Enclosing the natural occupation numbers of benzo[c]thiophene

Benzo[c]thiophene, C₈H₆S, has the SMILES c1ccc2cscc2c1, whose order numbers its heavy atoms. It is held planar, with these (y, z) in Å and their images under y → −y: C1 (0.72, −1.86), C3 (−1.43, −0.69), C4 (−0.73, 0.56), C5 (−1.23, 1.85), S6 (0, 2.99). Hydrogens lie on the outer bisectors, with C–H = 1.09 Å. Ĥ is the Coulomb Hamiltonian of 8 of its 10 valence π electrons (62 electrons in all are frozen) in 8 orbitals: π₂² π₃² π₄² π₅² of Hartree–Fock (RHF) in 6-31G, and the 4 virtual π combinations closest to the STO-3G space. Its rounded integrals define a finite-basis problem, not the continuum one. Energies are in mEh, with totals counted from E(RHF) = −703.758 Eh. The Fock levels are π₂ −460 (27% on S6), π₃ −389 (18% each on C3 and C9), π₄ −330 (34% on S6), π₅ −273 (24% each on C5 and C7), π₆ 142 (19% each on C5 and C7), π₇ 272 (23% each on C1 and C2), π₈ 289 (19% each on C3 and C9) and π₉ 464 (19% each on C4 and C8). Percentages are uncertified weights of orbitals on atoms and, below, of vectors in excitations i → a of the RHF determinant (only the largest are listed).

ψ is the lowest of 900 ¹A₁ states (in C₂v), and n₁ ≥ … ≥ n₈ are the eigenvalues of its spin-summed one-electron density matrix. Given sharp floors L under its energy and β under the next level, bound them from the energies E and occupations of trial states φ: the normalized Møller–Plesset wavefunctions through a given order. Bounds are rounded outwards. Widths are taken from the printed bounds; other table entries, intermediate steps and diagnostics use unrounded values.

As an exception, sums of occupations come from their rounded bounds. The margin (±) from Weyl's inequality is rounded up.

The second ¹A₁ level (44% π₄ → π₆), rounded down, is β = 166. A verified Cholesky factorization of Ĥ − β plus a rank-one term proves that only ψ lies below it (this step needs the whole matrix, and is not timed below). A converged Temple bound gives L ≈ −79.0502. By Eckart, the angle between φ and ψ has sin²θ ≤ (E − L)/(β − L). Half of any orbital's occupation is a probability, sin²α, and no measurement separates two states by more than their angle, so α moves by at most θ. By min–max this holds for each n_k.

Order 2 lies 4.0214 above L, so θ ≤ arcsin √(4.0214/245.050) ≈ 0.1285. Its n₅ = 0.0651 has α = 0.1814, so ψ's lies between 2 sin²(0.1814 − θ) and 2 sin²(0.1814 + θ), in [0.005, 0.186]. Its n₄ = 1.9378 has α = 1.3935, so ψ's lies between 2 sin²(1.3935 − θ) and 2 sin²(1.3935 + θ), in [1.818, 1.996]. Weyl's inequality with the trace distance gives only n₅ = 0.0651 ± 0.257, which does not even prove it positive. The last column divides by the uncertified true n₅ = 0.105.
φ | dimension | ms to find φ | E − L | θ ≤ | true θ (uncertified) | n₄ of φ | of ψ | n₅ of φ | of ψ | width/n₅
RHF | 1 | <0.1 | 79.1 | 0.605 | 0.34 | 2 | [1.354, 2] | 0 | [0, 0.646] | 6.2
order 1 | 81 | 1 | 15.1 | 0.252 | 0.16 | 1.9676 | [1.726, 2] | 0.0340 | [0, 0.278] | 2.6
order 2 | 611 | 2 | 4.02 | 0.129 | 0.084 | 1.9378 | [1.818, 1.996] | 0.0651 | [0.005, 0.186] | 1.7
order 3 | 891 | 3 | 1.17 | 0.0692 | 0.046 | 1.9197 | [1.856, 1.966] | 0.0838 | [0.037, 0.148] | 1.1
order 4 | 900 | 4 | 0.345 | 0.0376 | 0.025 | 1.9096 | [1.875, 1.939] | 0.0940 | [0.064, 0.129] | 0.62
order 6 | 900 | 5 | 0.0301 | 0.0111 | 0.0075 | 1.9014 | [1.891, 1.911] | 0.1023 | [0.092, 0.113] | 0.20
order 8 | 900 | 6 | 0.00280 | 0.00338 | 0.0024 | 1.8993 | [1.8963, 1.9023] | 0.1045 | [0.1014, 0.1076] | 0.059

With order 8's θ ≤ 0.00338:
occupation | φ's natural orbital | in φ | α | in ψ
n₁ | 63% π₂ | 1.9827 | 1.4778 | [1.9814, 1.9840]
n₂ | 98% π₃ | 1.9481 | 1.4090 | [1.9459, 1.9503]
n₃ | 63% π₄ | 1.9427 | 1.4006 | [1.9403, 1.9449]
n₄ | 98% π₅ | 1.8993 | 1.3445 | [1.8963, 1.9023]
n₅ | 98% π₆ | 0.1045 | 0.2306 | [0.1014, 0.1076]
n₆ | 90% π₇ | 0.0539 | 0.1649 | [0.0517, 0.0562]
n₇ | 98% π₈ | 0.0509 | 0.1603 | [0.0488, 0.0531]
n₈ | 90% π₉ | 0.0179 | 0.0947 | [0.0166, 0.0192]

The weak occupations, from n₅ on, add up to [0.218, 0.237], while 8 less the others gives [0.218, 0.237]. Between 0.02 and 1.98, a common rule for choosing active orbitals, lie n₂ to n₇, and provably no others. Lowering L by 0.1 would widen n₅ to [0.087, 0.124], by 1 to [0.055, 0.169] and by 10 to [0.001, 0.348].